Intermediate Hamiltonians for a harmonic trap with a Gaussian dimple

In the continuum in three dimensions, H = −½∇² + V(r) (ħ = 1, unit mass), with V(r) = r²/2 − 20e^(−2r²). Bound the lowest level E with ℓ = 0 and with ℓ = 1, by splitting off a solvable harmonic Hamiltonian H₀ and projecting the rest on N functions. Errors, in brackets, are relative to the kinetic energy.

Bounds are rounded outwards (lower ones down, upper ones up). Errors come from the printed numbers.

Write H = H₀ + W with W > 0. By Cauchy–Schwarz, W ≥ Σ|i⟩(B⁻¹)ᵢⱼ⟨j| for any N functions, where Bᵢⱼ = ⟨i|1/W|j⟩. Bazley takes H₀'s lowest eigenstates, so the levels are bounded below by those of an N×N matrix, but capped at the first level of H₀ that is left out. Ritz's upper bound uses ⟨i|W|j⟩ in place of B⁻¹. Integrals and eigenvalues are enclosed in interval arithmetic, and errors are measured from the middle of a validated node count's interval. The tables give that matrix's lowest eigenvalue, the cap, and the resulting bounds.

For ℓ = 0, −8.440 < E < −8.439, with a kinetic energy near 4.76, and the next level is between 0.764 and 0.765, with a kinetic energy near 4.28. The base potential 0.5r² − 20.25 leaves W = 20.25 − 20e^(−2r²). H₀'s levels begin −75/4, −67/4 and −59/4, and its first two reduced radial functions are r e^(−r²/2) and (1 − 2r²/3)r e^(−r²/2). In the first, ⟨1/W⟩ ≈ 0.0771061, whose inverse 12.9691 replaces ⟨W⟩ = 81/4 − 20√3/9 ≈ 16.4010. For N = 2, with normalized functions, B ≈ [[0.0771061, 0.0278307], [0.0278307, 0.0792617]] and B⁻¹ ≈ [[14.8513, −5.21466], [−5.21466, 14.4474]].
N | matrix's lowest | cap | lower | Ritz | lower, next level
1 | −5.781 | −67/4 | −16.75 (175%) | −2.34 (128%) | −16.8 (410%)
2 | −8.3760 | −59/4 | −14.75 (133%) | −4.37 (85%) | −14.8 (364%)
3 | −9.455 | −51/4 | −12.75 (91%) | −5.67 (58%) | −12.8 (317%)
4 | −9.865 | −43/4 | −10.75 (49%) | −6.52 (40%) | −10.8 (270%)
6 | −9.864 | −6.75 | −9.87 (30%) | −7.50 (20%) | −6.75 (176%)
The cap sets the lower bound on E at N = 1, 2, 3 and 4.

Lowering the base to 0.5r² − 23 makes W more nearly constant, but lowers the caps. In its lowest state, ⟨1/W⟩ ≈ 0.0582960, whose inverse 17.1538 replaces ⟨W⟩ = 23 − 20√3/9 ≈ 19.1510. For N = 2, with normalized functions, B ≈ [[0.0582960, 0.0138877], [0.0138877, 0.0577177]] and B⁻¹ ≈ [[18.1969, −4.37843], [−4.37843, 18.3792]].
N | matrix's lowest | cap | lower | Ritz | lower, next level
1 | −4.346 | −19.5 | −19.5 (232%) | −2.34 (128%) | −19.5 (473%)
2 | −6.724 | −17.5 | −17.50 (190%) | −4.37 (85%) | −17.5 (427%)
3 | −7.890 | −15.5 | −15.50 (148%) | −5.67 (58%) | −15.5 (380%)
4 | −8.4710 | −13.5 | −13.50 (106%) | −6.52 (40%) | −13.5 (333%)
6 | −8.855 | −9.5 | −9.50 (22%) | −7.50 (20%) | −9.5 (240%)
The cap sets the lower bound on E at N = 1, 2, 3, 4 and 6.
The lowered base gives the better lower bound on E at N = 6.

For ℓ = 1, −2.290 < E < −2.289, with a kinetic energy near 6.14, and the next level is between 2.764 and 2.765, with a kinetic energy near 2.84. With the base 0.5r² − 20.25, H₀'s levels begin −71/4, −63/4 and −55/4, and its first two reduced radial functions are r²e^(−r²/2) and (1 − 2r²/5)r²e^(−r²/2). In the first, ⟨1/W⟩ ≈ 0.0543824, whose inverse 18.3883 replaces ⟨W⟩ = 81/4 − 20√3/27 ≈ 18.9670. For N = 2, with normalized functions, B ≈ [[0.0543824, 0.00582255], [0.00582255, 0.0566750]] and B⁻¹ ≈ [[18.5928, −1.91015], [−1.91015, 17.8407]].
N | matrix's lowest | cap | lower | Ritz | lower, next level
1 | 0.638 | −63/4 | −15.8 (220%) | 1.22 (57%) | −15.8 (654%)
2 | −0.543 | −55/4 | −13.8 (187%) | 0.48 (45%) | −13.8 (583%)
3 | −1.450 | −47/4 | −11.75 (154%) | −0.16 (35%) | −11.8 (513%)
4 | −2.073 | −9.75 | −9.75 (122%) | −0.67 (26%) | −9.8 (442%)
6 | −2.688 | −5.75 | −5.75 (56%) | −1.38 (15%) | −5.75 (300%)
The cap sets the lower bound on E at N = 1, 2, 3, 4 and 6.

Lowering the base to 0.5r² − 23 makes W more nearly constant, but lowers the caps. In its lowest state, ⟨1/W⟩ ≈ 0.0469568, whose inverse 21.2962 replaces ⟨W⟩ = 23 − 20√3/27 ≈ 21.7170. For N = 2, with normalized functions, B ≈ [[0.0469568, 0.00395157], [0.00395157, 0.0483265]] and B⁻¹ ≈ [[21.4437, −1.75341], [−1.75341, 20.8360]].
N | matrix's lowest | cap | lower | Ritz | lower, next level
1 | 0.796 | −18.5 | −18.5 (264%) | 1.22 (57%) | −18.5 (749%)
2 | −0.247 | −16.5 | −16.5 (231%) | 0.48 (45%) | −16.5 (678%)
3 | −1.057 | −14.5 | −14.5 (199%) | −0.16 (35%) | −14.5 (608%)
4 | −1.631 | −12.5 | −12.5 (166%) | −0.67 (26%) | −12.5 (537%)
6 | −2.2512 | −8.5 | −8.50 (101%) | −1.38 (15%) | −8.5 (397%)
The cap sets the lower bound on E at N = 1, 2, 3, 4 and 6.
The lowered base gives no better lower bound on E at any N up to 6.